A vacancy with 18 nuclei, in a field

An electron spin 1/2 has H = 400 Sᶻ + Σ A S·I (model values, MHz) with 6 × ¹¹B (I = 3/2, A = 60), 3 × ¹⁴N (I = 1, A = 24), 3 × ¹⁴N (I = 1, A = 5) and 6 × ¹⁴N (I = 1, A = −20). Bound the lowest energy E at M = Sᶻ + Σ Iᶻ = −25/2, 1/2 and 13/2.

Bounds are rounded outwards (lower ones down, upper ones up), and the pieces' minima and the coefficients in Hψ/ψ are rounded down. Gains and percentages come from the printed bounds.

A star of bonds has no sign problem, so by Perron–Frobenius each group's total spin K is maximal in the lowest state, K = (9, 3, 3, 6). Give each a piece A S·K + βSᶻ − μm, with m = Sᶻ + Kᶻ. These sum to H − μM if Σβ = 400 + 3μ, and then E ≥ μM + the sum of their minima. Their lower Breit–Rabi levels are −A/4 − μm − ½√(A²(K+½)² + 2Aβm + β²), or AK/2 ± β/2 − μm in the stretched states m = ±(K+½). With μ = 0, β = (258, 118, 24, 0) gives E ≥ −419.545 − 99.729 − 20.500 − 60.000 = −599.774 at every M.

Barta's bound is E ≥ min Hψ/ψ for any ψ > 0, with the off-diagonal elements made negative. View a group as 2K qubits with n up, and take ψ = Π zⁿ. To the diagonal energy, flip-flops add −Σ|A|z(2K − n)/2 with the electron up, and −Σ|A|n/(2z) with it down.

M = −25/2. The basis state Sᶻ = −1/2, Kᶻ = (0, −3, −3, −6) gives E ≤ −(400 − 24×3 − 5×3 + 20×6)/2 = −216.5. With μ = −18 the minima are:
  A = 60, β = 359, at m = −5/2: −15 − 45 − ½√(570² − 107700 + 359²) ≥ −354.144
  A = 24, β = 83, at m = −5/2: −6 − 45 − ½√(84² − 9960 + 83²) ≥ −82.564
  A = 5, β = −1, at m = −5/2: −1.25 − 45 − ½√(17.5² + 25 + 1²) ≥ −55.364
  A = −20, β = −95, at m = −13/2 (stretched): −60 + 47.5 − 117 ≥ −129.500
So E ≥ −354.144 − 82.564 − 55.364 − 129.500 + 225 = −396.572. With z = (0.77, 0.21, 0.038, 0.13), Hψ/ψ is at least:
  electron up, Σn = 8: −500.59 + 53.1n₁ + 14.52n₂ + 2.595n₃ − 8.7n₄, least at (0, 0, 0, 8): −570.19
  electron down, Σn = 9: 53.5 − 68.962n₁ − 69.143n₂ − 68.29n₃ − 66.924n₄, least at (3, 6, 0, 0): −568.244
So E ≥ −570.19 by Barta. Diagonalizing 357 states certifies [−382.840, −382.839], with ⟨Kᶻ⟩ ≈ (−1.26, −2.39, −2.98, −5.64).

M = 1/2. The basis state Sᶻ = −1/2, Kᶻ = (9, 1, −3, −6) gives E ≤ −(400 + 60×9 + 24×1 − 5×3 + 20×6)/2 = −534.5. With μ = −9.7 the minima are:
  A = 60, β = 259, at m = 17/2: −15 + 82.45 − ½√(570² + 264180 + 259²) ≥ −337.569
  A = 24, β = 170, at m = 3/2: −6 + 14.55 − ½√(84² + 12240 + 170²) ≥ −101.218
  A = 5, β = 10.9, at m = −7/2 (stretched): 7.5 − 5.45 − 33.95 ≥ −31.900
  A = −20, β = −69, at m = −11/2: 5 − 53.35 − ½√(130² − 15180 + 69²) ≥ −88.603
So E ≥ −337.569 − 101.218 − 31.900 − 88.603 − 4.85 = −564.14. With z = (1.4, 1.6, 1, 1), Hψ/ψ is at least:
  electron up, Σn = 21: −1059.7 + 72n₁ + 31.2n₂ + 5n₃, least at (0, 3, 6, 12): −936.1
  electron down, Σn = 22: 53.5 − 51.429n₁ − 19.5n₂ − 5n₃, least at (18, 4, 0, 0): −950.222
So E ≥ −950.222 by Barta. Diagonalizing 1230 states certifies [−556.68, −556.67], with ⟨Kᶻ⟩ ≈ (8.34, 1.51, −2.98, −5.91).

M = 13/2. The basis state Sᶻ = −1/2, Kᶻ = (9, 3, 1, −6) gives E ≤ −(400 + 60×9 + 24×3 + 5×1 + 20×6)/2 = −568.5. With μ = −2.4 the minima are:
  A = 60, β = 250, at m = 17/2: −15 + 20.4 − ½√(570² + 255000 + 250²) ≥ −395.350
  A = 24, β = 115, at m = 5/2: −6 + 6 − ½√(84² + 13800 + 115²) ≥ −92.306
  A = 5, β = 53.8, at m = −1/2: −1.25 − 1.2 − ½√(17.5² − 269 + 53.8²) ≥ −29.523
  A = −20, β = −26, at m = −11/2: 5 − 13.2 − ½√(130² − 5720 + 26²) ≥ −62.643
So E ≥ −395.350 − 92.306 − 29.523 − 62.643 − 15.6 = −595.422. With z = (1.9, 6.3, 34, 1), Hψ/ψ is at least:
  electron up, Σn = 27: −2163.1 + 87n₁ + 87.6n₂ + 87.5n₃, least at (15, 0, 0, 12): −858.1
  electron down, Σn = 28: 53.5 − 45.79n₁ − 13.905n₂ − 2.574n₃, least at (18, 6, 4, 0): −864.446
So E ≥ −864.446 by Barta. Diagonalizing 917 states certifies [−584.603, −584.602], with ⟨Kᶻ⟩ ≈ (8.95, 2.99, 1.01, −5.96).

Each bound's distance from the upper end of E's enclosure, relative to that end's gain below the basis state. The last two bounds optimize a log ψ that is quadratic in the n's:
M | gain | pieces | Barta | quadratic, lower | quadratic, upper
−25/2 | 166.339 | 8.3% | 113% | −383.69 (0.51%) | −382.838 (<0.01%)
1/2 | 22.17 | 34% | 1775% | −575.10 (83%) | −556.40 (1.2%)
13/2 | 16.102 | 67% | 1738% | −602.80 (113%) | −584.583 (0.12%)